Eight impenetrable particles of unequal masses

Point particles of masses 2, 4, 1, 4, 1, 3, 2 and 3 keep that order in a hard box of length 1. H = −Σ(1/mᵢ)∂ᵢ², and ψ vanishes at every contact, so this is a billiard in an 8-simplex. Bound its ground energy E, in units of π².

Bounds are rounded outwards (lower ones down, upper ones up). Percentages come from the printed bounds.

Equal masses m are free fermions with E = 204/m, and adding mass lowers E, so 51 ≤ E ≤ 204.

Let s₀, …, s₈ be the gaps. Their product φ is positive, and its local energy Hφ/φ, whose minimum is a lower bound (Barta), is 1/(s₀s₁) + 1/(2s₁s₂) + 2/(s₂s₃) + 1/(2s₃s₄) + 2/(s₄s₅) + 2/(3s₅s₆) + 1/(s₆s₇) + 2/(3s₇s₈). Apply AM–GM with the weights (7, 2, 8, 2, 8, 3, 5, 5)/40. The resulting monomial is least at s = (7, 9, 10, 10, 10, 11, 8, 10, 5)/80, so π²E ≥ 8×40³/(5⁵·7⁷·8²⁸·9¹²·10⁴⁵·11¹¹·14⁷·15⁵)^(1/40), or E ≥ 63.43.

Dropping the kinetic energy of every (k + 1)-th particle turns it into a wall that may stand anywhere. A block between walls costs e/length², and by Hölder the blocks together cost at least (Σ∛e)³. Unequal blocks are triangles and tetrahedra, certified by finite elements. Their e and all cube roots are rounded down.

k | frozen particles | blocks' masses and e | cost
1 | 1, 3, 5, 7 | (4) 1/4; (4) 1/4; (3) 1/3; (3) 1/3 | (0.629 + 0.629 + 0.693 + 0.693)³ ≥ 18.48
1 | 2, 4, 6, 8 | (2) 1/2; (1) 1; (1) 1; (2) 1/2 | (0.793 + 1 + 1 + 0.793)³ ≥ 46.11
2 | 1, 4, 7 | (4, 1) 2.812; (1, 3) 3.111; (3) 1/3 | (1.411 + 1.459 + 0.693)³ ≥ 45.23
2 | 2, 5, 8 | (2) 1/2; (1, 4) 2.812; (3, 2) 2.062 | (0.793 + 1.411 + 1.272)³ ≥ 41.99
2 | 3, 6 | (2, 4) 1.821; (4, 1) 2.812; (2, 3) 2.062 | (1.221 + 1.411 + 1.272)³ ≥ 59.50
3 | 1, 5 | (4, 1, 4) 6.027; (3, 2, 3) 5.325 | (1.819 + 1.746)³ ≥ 45.30
3 | 2, 6 | (2) 1/2; (1, 4, 1) 10.34; (2, 3) 2.062 | (0.793 + 2.178 + 1.272)³ ≥ 76.38
3 | 3, 7 | (2, 4) 1.821; (4, 1, 3) 6.515; (3) 1/3 | (1.221 + 1.867 + 0.693)³ ≥ 54.05
3 | 4, 8 | (2, 4, 1) 7.895; (1, 3, 2) 8.346 | (1.991 + 2.028)³ ≥ 64.91

Each particle moves in k of its k + 1 rows, so E ≥ 18.48 + 46.11 ≥ 64.59, E ≥ (45.23 + 41.99 + 59.50)/2 ≥ 73.36 and E ≥ (45.30 + 76.38 + 54.05 + 64.91)/3 ≥ 80.21. From above, try Πsᵃ, with a power a for each gap.

gap | adjacent Σ1/m | a | Σ(1/m)/(2a − 1) | mean s
s₀ | 1/2 | 5/4 | 1/3 | 3.5/33 = 0.106
s₁ | 1/2 + 1/4 = 3/4 | 5/4 | 1/2 | 3.5/33 = 0.106
s₂ | 1/4 + 1 = 5/4 | 3/2 | 5/8 | 4/33 = 0.121
s₃ | 1 + 1/4 = 5/4 | 3/2 | 5/8 | 4/33 = 0.121
s₄ | 1/4 + 1 = 5/4 | 3/2 | 5/8 | 4/33 = 0.121
s₅ | 1 + 1/3 = 4/3 | 3/2 | 2/3 | 4/33 = 0.121
s₆ | 1/3 + 1/2 = 5/6 | 5/4 | 5/9 | 3.5/33 = 0.106
s₇ | 1/2 + 1/3 = 5/6 | 5/4 | 5/9 | 3.5/33 = 0.106
s₈ | 1/3 | 1 | 1/3 | 3/33 = 0.091

With Σ(2a + 1) = 33 and the fourth column's sum, Dirichlet's integral gives π²E ≤ 32×31×(347/72)/4. A polynomial factor improves on it:

degree | terms | E ≤ | excess over 80.21 | time
0 | 1 | 121.2 | 51% | 7 ms
1 | 9 | 119.5 | 49% | 7 ms
2 | 45 | 109.4 | 36% | 10 ms
3 | 165 | 106.7 | 33% | 60 ms

So 80.21 ≤ E ≤ 106.7, where the lower bound is that of k = 3. The last trial state has the mean gaps (0.092, 0.105, 0.124, 0.125, 0.125, 0.128, 0.110, 0.109, 0.082).